Sums of squares for the gap of a 5-state chain with a matrix-product ground state

On an infinite chain with the states |0⟩, |1⟩, |2⟩, |3⟩, |4⟩, Ω has amplitudes ⋯A(s₁)A(s₂)⋯, where
A(0) = [[1,0,0], [0,−1,−1], [0,1,1]]
A(1) = [[0,0,0], [0,0,0], [1,0,0]]
A(2) = [[0,1,−1], [0,0,0], [1,0,0]]
A(3) = [[0,1,1], [1,0,0], [0,0,0]]
A(4) = [[0,0,0], [0,0,0], [0,1,1]]
In H = Σhᵢ, each h projects 2 adjacent sites on the kernel of their density matrix in Ω. Bound the bulk gap Δ.

All bounds are rounded outwards (lower ones down, upper ones up). The percentage width comes from the printed bounds, as does the percentage after “at least”, which is rounded down.

The entries of A(s₁)A(s₂) give the 2-site states that occur in Ω:
(1,1): |00⟩ − |21⟩ − |22⟩ + |23⟩ + |31⟩ + |32⟩ + |33⟩
(1,2): |02⟩ + |03⟩ − 2|20⟩ − |24⟩ + |34⟩
(1,3): −|02⟩ + |03⟩ − 2|20⟩ − |24⟩ + |34⟩
(2,1): −|01⟩ − |02⟩ − |03⟩ + |30⟩
(2,2): −|04⟩ + |32⟩ + |33⟩
(2,3): −|04⟩ − |32⟩ + |33⟩
(3,1): |01⟩ + |02⟩ + |03⟩ + |10⟩ + |20⟩ + |41⟩ + |42⟩ + |43⟩
(3,2): |04⟩ + |12⟩ + |13⟩ + |22⟩ + |23⟩ + |44⟩
(3,3): |04⟩ − |12⟩ + |13⟩ − |22⟩ + |23⟩ + |44⟩
They span 9 of 25 dimensions. Products of length 2 span all 3×3 matrices and 3 sites have exactly 9 zero-energy states. So on any longer stretch those differ only by their end indices, and Ω is the infinite chain's only one. The range of h, split into the parts P that it does not mix, is the orthogonal complement, spanned by these orthogonal vectors (squared norms in brackets):
P₁: φ₁ = |11⟩ (1)
P₂: φ₂ = |14⟩ (1)
P₃: φ₃ = |40⟩ (1)
P₄: φ₄ = |00⟩ + |21⟩ (2); φ₅ = |13⟩ − |44⟩ (2); φ₆ = |04⟩ − |23⟩ + |33⟩ (3); φ₇ = |12⟩ − |22⟩ − |31⟩ (3); φ₈ = 3|00⟩ − 2|12⟩ − 3|21⟩ + 2|22⟩ − 4|31⟩ (42); φ₉ = 12|00⟩ − 14|04⟩ + 6|12⟩ + 21|13⟩ − 12|21⟩ − 6|22⟩ − 28|23⟩ + 12|31⟩ − 14|33⟩ + 21|44⟩ (2562)
P₅: φ₁₀ = |10⟩ − |41⟩ (2); φ₁₁ = |24⟩ + |34⟩ (2); φ₁₂ = |42⟩ − |43⟩ (2); φ₁₃ = |10⟩ + |41⟩ − |42⟩ − |43⟩ (4); φ₁₄ = |01⟩ − |20⟩ + |24⟩ + |30⟩ − |34⟩ (5); φ₁₅ = 2|01⟩ − 2|03⟩ − |24⟩ + |34⟩ (10); φ₁₆ = 4|01⟩ + 8|03⟩ − 5|10⟩ + 8|20⟩ − 4|24⟩ + 12|30⟩ + 4|34⟩ − 5|41⟩ − 5|42⟩ − 5|43⟩ (420)

The transfer map E(X) = ΣA(s)XA(s)ᵀ is [[1,2,0,0,2], [1,1,1,1,1], [0,−1,−1,−1,−1], [0,−1,−1,−1,−1], [2,2,2,2,2]] on X₁₁,X₂₂,X₂₃,X₃₂,X₃₃ and [[−1,−1,1,1], [1,1,1,−1], [1,1,−1,−1], [1,−1,1,1]] on X₁₂,X₁₃,X₂₁,X₃₁. From (x + 2)x⁴(x − 2)(x − 4)(x² + 2x + 3) = 0 its top eigenvalue is λ = 4, with left eigenvector L = [[2,0,0], [0,2,1], [0,1,2]] and right R = [[4,0,0], [0,2,−1], [0,−1,4]]. The next in modulus is 2, so the correlation length is 1.44.

Upper bound. Superpose, with phases zˣ = e^(ikx), the states in which site x has B in place of A, where B(0) = 2e₁₂ + 2e₁₃, B(1) = −e₁₁, B(2) = −3e₁₁, B(3) = −4e₁₁ + e₃₂, B(4) = −e₃₁ in matrix units eᵢⱼ. A term of H feels only the copies with B under it, and each φ with N ≠ 0 contributes:
φ | N = ⟨φ|BA + zAB⟩ | tr(N†LNR)/‖φ‖²
φ₁ | −ze₃₁ | 8
φ₃ | −e₃₁ | 8
φ₄ | 2ze₁₂ + 2ze₁₃ − ze₃₁ | 20
φ₅ | −e₁₂ − e₁₃ − 3ze₃₁ | 40
φ₆ | (1+2z)e₁₂ + e₁₃ − 3ze₂₁ + (1+3z)e₃₁ | 104/3 + (32/3) cos k
φ₇ | 2e₁₂ − 2e₁₃ + ze₂₁ | 24
φ₈ | (−4+6z)e₁₂ + (4+6z)e₁₃ + 4ze₂₁ + 3ze₃₁ | 20 + (32/7) cos k
φ₉ | (103+38z)e₁₂ + (79+24z)e₁₃ + 30ze₂₁ + (−14+33z)e₃₁ | 6568/183 + (14500/1281) cos k
φ₁₀ | −e₁₁ + 2ze₃₂ + 2ze₃₃ | 20
φ₁₂ | −ze₃₂ + 2e₃₃ | 18 + 4 cos k
φ₁₃ | −e₁₁ + (2+z)e₃₂ + 2ze₃₃ | 13
φ₁₄ | (1+z)e₁₁ + 2ze₂₂ + 2ze₂₃ + (−1−2z)e₃₂ + (−1−2z)e₃₃ | 56/5 + (32/5) cos k
φ₁₅ | 4ze₁₁ + 2ze₂₂ − 2ze₃₂ | 72/5
φ₁₆ | (−43−44z)e₁₁ + 16ze₂₂ + 24ze₂₃ + (−2+9z)e₃₂ + (−12+6z)e₃₃ | 3079/35 + (2292/35) cos k
The sum 151640/427 + (218716/2135) cos k, over λ²tr(LR) = 288, is the energy per site: 737/840 at k = π. Copies 0,1,2,3 sites apart overlap by 7/2, −13/24, 69/128, −1/4, and the Fourier sum of all overlaps is the squared norm per site, 107/16. So Δ ≤ 0.132. The single mode Σₓe^(ikx)(Oₓ − ⟨O⟩)Ω with O = |2⟩⟨0| and k = 0 gives 0.522. Optimizing B on 1, 2, 3 sites (36, 180, 900 parameters, 9 s) gives Δ ≤ 0.104, 0.0892, 0.0872 at k = π.

Lower bounds. Let εₘ be the least nonzero level of m consecutive terms with open ends. Terms more than 1 apart commute, so their products are ≥ 0, and ‖h‖ ≤ 1. Squaring the block and adding its translates, as Knabe did, then gives Δ ≥ (mεₘ − 1)/(m − 1), which no length below makes positive. More flexibly, a semidefinite program makes Σᵢⱼhᵢhⱼ/(m − |i − j|) − γΣhᵢ/m + Y⊗1 − 1⊗Y ≥ 0 on the block, where Y acts on the excited states of m − 1 terms, within each class of strings that they connect. Over all translates Y cancels and only distant products are missing, so H² ≥ γH and Δ ≥ γ.
m | largest matrix | εₘ ≥ | unknowns in Y | γ | seconds
2 | 61 | 0.0932 | 52 | fails (≈ −0.41) | 0.09
3 | 311 | 0.0919 | 3196 | 0.0304 | 16

What mattered at m = 3. Each version of that inequality is limited by a worst block state (uncertified), whose products at distance 0, 1, … add up to about the best γ, in units of its energy. With Y = 0 it has 11, 51, 38% of its energy on successive terms, whereas Y forces equal shares.
version | % of its energy in the leading parts of h | products by distance | γ
Y = 0 | P₅: 54, P₄: 39, P₁: 4, P₃: 2, the rest: 1 | 1.000, −1.355, 0.028 | none
no products beyond distance 1 | P₅: 46, P₄: 42, P₁: 5, P₃: 4, the rest: 3 | 1.000, −1.157 | none
full | P₅: 44, P₄: 44, P₁: 5, P₃: 4, the rest: 3 | 1.0000, −1.0437, 0.0742 | 0.0304
The best trial state puts 6, 3, 7, 44, 40% of its energy in P₁, P₂, P₃, P₄, P₅.

So 0.0304 ≤ Δ ≤ 0.0872, a width of 65% of the upper bound. The level ε₃ exceeds Δ by at least 5.3%. A ring of 6 sites has gap 0.0914 (uncertified), but these bounds are for the infinite chain.